Weighted clusters for the spin-1/2 Heisenberg model on the trellis lattice with centred squares, J = (1, 1, 1, 1)

Spins 1/2 sit on the infinite trellis lattice with centred squares. Its 2D cell has three sites (A1, A2, B), and A1(1,0) is A1 shifted by (1,0) cells. Each cell's nine bonds form four symmetry classes:
class 1, J₁ = 1: A1–A1(1,0), A2–A2(1,0) (making chains)
class 2, J₂ = 1: A1–A2(0,−1), A1–A2(1,−1) (making chains)
class 3, J₃ = 1: A1–A2 (making dimers)
class 4, J₄ = 1: A1–B, A1–B(1,0), A2–B, A2–B(1,0) (spokes, making one-dimensional strands)
H = Σ J Sᵢ·Sⱼ counts each bond once, with ħ = 1. Bound the ground-state energy per site, e.

Bounds are rounded outwards (lower ones down, upper ones up). Unless stated otherwise, gaps and percentages come from the printed numbers.

Let c₁, c₂, c₃, c₄ be the means of ⟨S·S⟩ over each class. Then e = (2/3)c₁ + (2/3)c₂ + (1/3)c₃ + (4/3)c₄. Adding angular momenta shows c₁ + 2c₂ ≥ −3/4 on a triangle (A1, A1(−1,0), A2(0,−1)), c₁ + 2c₄ ≥ −3/4 on a triangle (A1, B, A1(−1,0)) and c₃ + 2c₄ ≥ −3/4 on a triangle (A1, A2, B). Multiplying by 1/3, 1/3 and 1/3 and summing gives e ≥ −0.7500.

Any state bounds e from above. These repeat a unit along the given cell vectors, perhaps with commuting or disjoint gates on top, so that interval arithmetic can evaluate them on the infinite lattice.
optimized unit | repeated by | e ≤
twelve unentangled spins | (2,0) (1,−2) | −0.3333
twelve spins with 36 commuting gates exp(−iθSᶻSᶻ), one a bond, in local axes | (2,0) (1,−2) | −0.4667
one 15-site cluster | (3,−1) (2,1) | −0.4723
one 12-site cluster joined by three 4-site gates | (2,0) (1,−2) | −0.4969

For Anderson's cluster bound, spread one cell's total couplings, 2 for c₁, 2 for c₂, 1 for c₃ and 4 for c₄, over the matching terms in a cluster, to make an operator W. Averaged over its symmetry copies, ⟨W⟩ = 3e in the ground state, so e ≥ λ/3 for its lowest eigenvalue λ. The weights can be tuned, and other terms added with weights that cancel over equivalent places, since neither changes that average. These are six of 50 clusters tried with tuned weights, each the best trade-off of bound and simplicity in its size range, except V, picked as a weaker contrast:
I, B with its four neighbours and two further sites: B, A1(−1,0), A1, A2(−1,0), A2, B(−1,0), A1(−1,1)
II, a class-4 bond with its seven neighbours: A1, B, A1(−1,0), A2, A2(−1,0), B(1,0), A2(0,−1), A1(1,0), A2(1,−1)
III, a class-4 bond with its seven neighbours and two further sites: A1, B, A1(−1,0), A2, A2(−1,0), B(1,0), A2(0,−1), A1(1,0), A2(1,−1), B(−1,0), A1(−1,1)
IV, a triangle with its nine neighbours and one further site: A1, A2, B, B(1,0), A1(−1,0), A2(−1,0), B(−1,0), A1(1,0), A2(1,0), A2(0,−1), A1(−1,1), A1(0,1), A2(1,−1)
V, B with its four neighbours and eight further sites: B, A1, A2, A1(−1,0), A2(−1,0), B(1,0), B(−1,0), A2(0,−1), A1(−1,1), A1(1,0), A2(1,0), A1(−2,0), A2(−2,0)
VI, a class-3 bond with its ten neighbours and four further sites: A1, A2, B, B(1,0), A1(1,0), A1(−1,0), A2(1,0), A2(−1,0), B(−1,0), B(2,0), A1(0,1), A2(0,−1), A1(−1,1), A2(1,−1), B(0,1), B(1,−1)

The table has certified lower bounds on e, with the number of free weights in brackets. The gap is from a row's best bound to the best trial state's energy, relative to that energy's magnitude, 0.4969.
cluster | sites | bonds by class | equal weights | tuned weights | added pair terms | added four-site terms | gap | seconds
I | 7 | 2+2+2+6 | −0.8069 | −0.6844 (8) | −0.6798 (11) | −0.6667 (48) | 34% | 0.2
II | 9 | 4+4+2+7 | −0.7131 | −0.6029 (13) | −0.5970 (22) | −0.5839 (163) | 18% | 6
III | 11 | 4+6+2+9 | −0.7278 | −0.5960 (17) | −0.5907 (36) | not run | 19% | 1
IV | 13 | 6+8+3+10 | −0.6950 | −0.5808 (11) | −0.5749 (24) | not run | 16% | 3
V | 13 | 6+4+4+12 | −0.7209 | −0.6250 (4) | −0.6207 (6) | not run | 25% | 0.9
VI | 16 | 6+8+3+16 | −0.6265 | −0.5774 (6) | −0.5726 (12) | not run | 15% | 27
On VI, tuned weights close 38% of the gap from −0.6265 and added pair terms 3.7%. The 9 sites of II beat the 13 of V by 0.0368.

Number the sites of IV from 1 to 13. Each row's terms share its weight evenly.
for | terms | equal weight | mean in a ground state of that W | tuned weight
c₁ | 1–5, 2–6 | 2/3 | −0.089 | 0.948
c₁ | 1–8, 2–9 | 2/3 | −0.224 | 0.841
c₁ | 10–13, 11–12 | 2/3 | −0.658 | 0.211
c₂ | 1–10, 2–11 | 0.5 | −0.045 | 0.755
c₂ | 1–13, 2–12 | 0.5 | 0.013 | 0.726
c₂ | 5–10, 6–11 | 0.5 | −0.144 | 0.301
c₂ | 8–13, 9–12 | 0.5 | −0.228 | 0.218
c₃ | 1–2 | 1/3 | −0.266 | 0.785
c₃ | 5–6 | 1/3 | 0.181 | 0.206
c₃ | 8–9 | 1/3 | −0.166 | 0.009
c₄ | 1–3, 2–3 | 0.8 | −0.064 | 1.396
c₄ | 1–4, 2–4 | 0.8 | −0.207 | 1.284
c₄ | 3–5, 3–6 | 0.8 | −0.447 | 0.643
c₄ | 4–8, 4–9 | 0.8 | −0.277 | 0.421
c₄ | 5–7, 6–7 | 0.8 | −0.445 | 0.256
Equal weights let c₄ be −0.447 on 3–5 but −0.064 on the equivalent 1–3. Tuning gives these two terms the weights 0.32 and 0.70, and both means become −0.243 in a mixture of the tuned W's lowest states. For total Sᶻ = 1/2, 3/2, 5/2, 7/2, 9/2, W's lowest levels are −1.7423, −1.7423, −1.7104, −1.6462, −1.3334, and no other sector goes below the least of them. With these rounded weights, interval Cholesky factorization proves W ≥ −1.7424, so e ≥ −0.5808.

That optimum still tells apart operators that the lattice makes equivalent. Added terms equalize the sets (a), (b) and (c) in turn, each the best of up to four tried, using five of the 13 further free weights.
set | added terms | mean just before its turn | weight
(a) | S·S on 1–11, 2–10 | 0.005 | 0.101
(a) | S·S on 1–12, 2–13 | 0.015 | 0.142
(a) | S·S on 5–11, 6–10 | −0.115 | −0.116
(a) | S·S on 8–12, 9–13 | −0.174 | −0.127
(b) | S·S on 3–4 | 0.142 | 0.037
(b) | S·S on 3–7 | 0.106 | −0.037
(c) | S·S on 5–12, 6–13 | −0.097 | −0.024
(c) | S·S on 8–11, 9–10 | −0.044 | 0.024
The 15 earlier weights are now 0.957, 0.826, 0.217, 0.811, 0.8, 0.24, 0.149, 0.862, 0.117, 0.021, 1.398, 1.319, 0.61, 0.522, 0.151. With this rounding, W ≥ −1.7249, so e ≥ −0.5750, a gain of 0.0058. With unrounded weights, the three steps bring 93%, 3% and 4% of the gain. The table's −0.5749 comes from a separate certificate, with all 24 free weights tuned to seven decimals.

The best lower bound is the table's entry for VI with added pair terms, whose certificate isn't printed. So −0.5726 ≤ e ≤ −0.4969, which is 0.1636 to 0.2393 below the unentangled state's −0.3333. Diagonalizing 18 sites with periods (3,0) (1,−2) gives an uncertified −0.5437.
uncertified mean | optimum of cluster VI | best trial state | difference × coefficient in e
c₁ | −0.1178 | −0.1368 | −0.0127
c₂ | −0.2048 | −0.1221 | 0.0551
c₃ | −0.1095 | −0.1527 | −0.0144
c₄ | −0.2407 | −0.2051 | 0.0475
The last column adds up to 0.0755, which differs from cluster VI's gap of 0.0757 owing to rounding.

Retuning cluster IV, without added terms, at other values of J₂ gives these bounds, beside its uncertified means:
J₂ | e ≥ | c₁ | c₂ | c₃ | c₄
0.25 | −0.5248 | −0.26 | −0.05 | −0.25 | −0.19
0.5 | −0.5362 | −0.23 | −0.09 | −0.22 | −0.21
0.75 | −0.5545 | −0.19 | −0.13 | −0.18 | −0.23
1.25 | −0.6197 | −0.001 | −0.29 | −0.04 | −0.27
1.5 | −0.6725 | 0.07 | −0.34 | 0.02 | −0.29
2 | −0.7936 | 0.12 | −0.38 | 0.06 | −0.29
Used as a trial state at another J₂, the original ground state has energy e + ((2/3)c₂)(J₂ − 1), which can't be below that row's bound. Since e ≤ −0.4969, J₂ = 2 gives c₂ ≥ (−0.7936 + 0.4969)/(2/3) ≥ −0.446 and J₂ = 0.25 gives c₂ ≤ (−0.5248 + 0.4969)/(−0.5) ≤ 0.056.